A two-dimensional electron and a repulsive charge in a magnetic field, with a flux line: moment bounds

In effective atomic units H = ½(p + A)² + 1/r in the continuum plane, with A_φ = 5r + 0.25/r and no spin. Enclose E, the lowest level that goes as e^(imφ) with m = 0 and vanishes at the origin.

Bounds are rounded outwards (lower ones down, upper ones up). Gaps and percentages come from the printed numbers.

The radial potential is 0.03125/r² + 1/r + 1.25 + 12.5r². Without the charge, the lowest radial function is g = r^(1/4) exp(−2.5r²), at 7.5. Write E = 7.5 − b. Then b < 0, and g as a trial gives b ≥ −3.03 > −5.

The true radial function ψ is positive, so μⱼ = ∫rʲgψ dr are moments of a positive measure. Testing the equation against rʲg gives (b + 5j)μⱼ₊₁ = −μⱼ + ½j(j + 1/2)μⱼ₋₁. From μ₀ = 1,
  μ₁ = −1/b
  μ₂ = (−μ₁ + (3/4)μ₀)/(b + 5) = (4 + 3b)/[4b(5 + b)]
  μ₃ = (−μ₂ + (5/2)μ₁)/(b + 10) = (−54 − 13b)/[4b(5 + b)(10 + b)]
  μ₄ = (−μ₃ + (21/4)μ₂)/(b + 15) = (1056 + 766b + 63b²)/[16b(5 + b)(10 + b)(15 + b)]
  μ₅ = (−μ₄ + 9μ₃)/(b + 20) = (−30216 − 9730b − 531b²)/[16b(5 + b)(10 + b)(15 + b)(20 + b)]
  μ₆ = (−μ₅ + (55/4)μ₄)/(b + 25) = (1282464 + 939600b + 113554b² + 3465b³)/[64b(5 + b)(10 + b)(15 + b)(20 + b)(25 + b)]

So every Hankel determinant of the moments is positive. Each is cleared of positive factors here, and solved within the interval left so far.
  μ₀μ₂ − μ₁²: −20 + 3b² > 0, so b ≤ −2.5819.
  μ₁μ₃ − μ₂²: 920 + 220b − 62b² − 9b³ > 0, so b ≥ −2.8437.
  3×3, from μ₀ to μ₄: −72000 + 220000b + 137600b² − 1800b³ − 11520b⁴ − 1858b⁵ − 81b⁶ > 0, so b ≤ −2.7584.
  3×3, from μ₁ to μ₅: 794448000 + 552624000b + 74088800b² − 29284400b³ − 11223480b⁴ − 1494948b⁵ − 88172b⁶ − 1917b⁷ > 0, so b ≥ −2.7727.

To illustrate, take b a little off the final result. At b = −2.79, μ₁ to μ₅ are 0.358423, 0.177184, 0.0997050, 0.0680190 and 0.0481886, and the matrix from μ₁ has pivots 0.358, 0.0121 and −0.0085. At b = −2.75, μ₁ to μ₄ are 0.363636, 0.171717, 0.101707 and 0.0652905, and the matrix from μ₀ has pivots 1.00, 0.0395 and −0.0032. So both are excluded.

Exact root isolation continues this, with abs(b) taken at the last upper bound:
last moment | degree in b | b ≥ | b ≤ | gap/abs(b) | seconds
μ₂ | 2 | −3.03 | −2.58 | 0.16 | <0.001
μ₃ | 3 | −2.85 | −2.58 | 0.098 | 0.001
μ₄ | 6 | −2.844 | −2.758 | 0.031 | 0.002
μ₅ | 7 | −2.773 | −2.758 | 0.0054 | 0.003
μ₆ | 12 | −2.7727 | −2.7678 | 0.0018 | 0.006
μ₇ | 14 | −2.76880 | −2.76784 | 3.5e-4 | 0.008
μ₈ | 20 | −2.76880 | −2.76848 | 1.2e-4 | 0.01
μ₉ | 22 | −2.768551 | −2.768483 | 2.5e-5 | 0.01
μ₁₀ | 30 | −2.768551 | −2.768529 | 7.9e-6 | 0.03
μ₁₁ | 33 | −2.7685344 | −2.7685295 | 1.8e-6 | 0.05
μ₁₂ | 42 | −2.7685344 | −2.7685328 | 5.8e-7 | 0.08
So 10.2685328 ≤ E ≤ 10.2685344. First-order theory gives b ≈ −√5·Γ(3/4)/Γ(5/4) ≈ −3.023, which overstates the repulsion by 9.2%.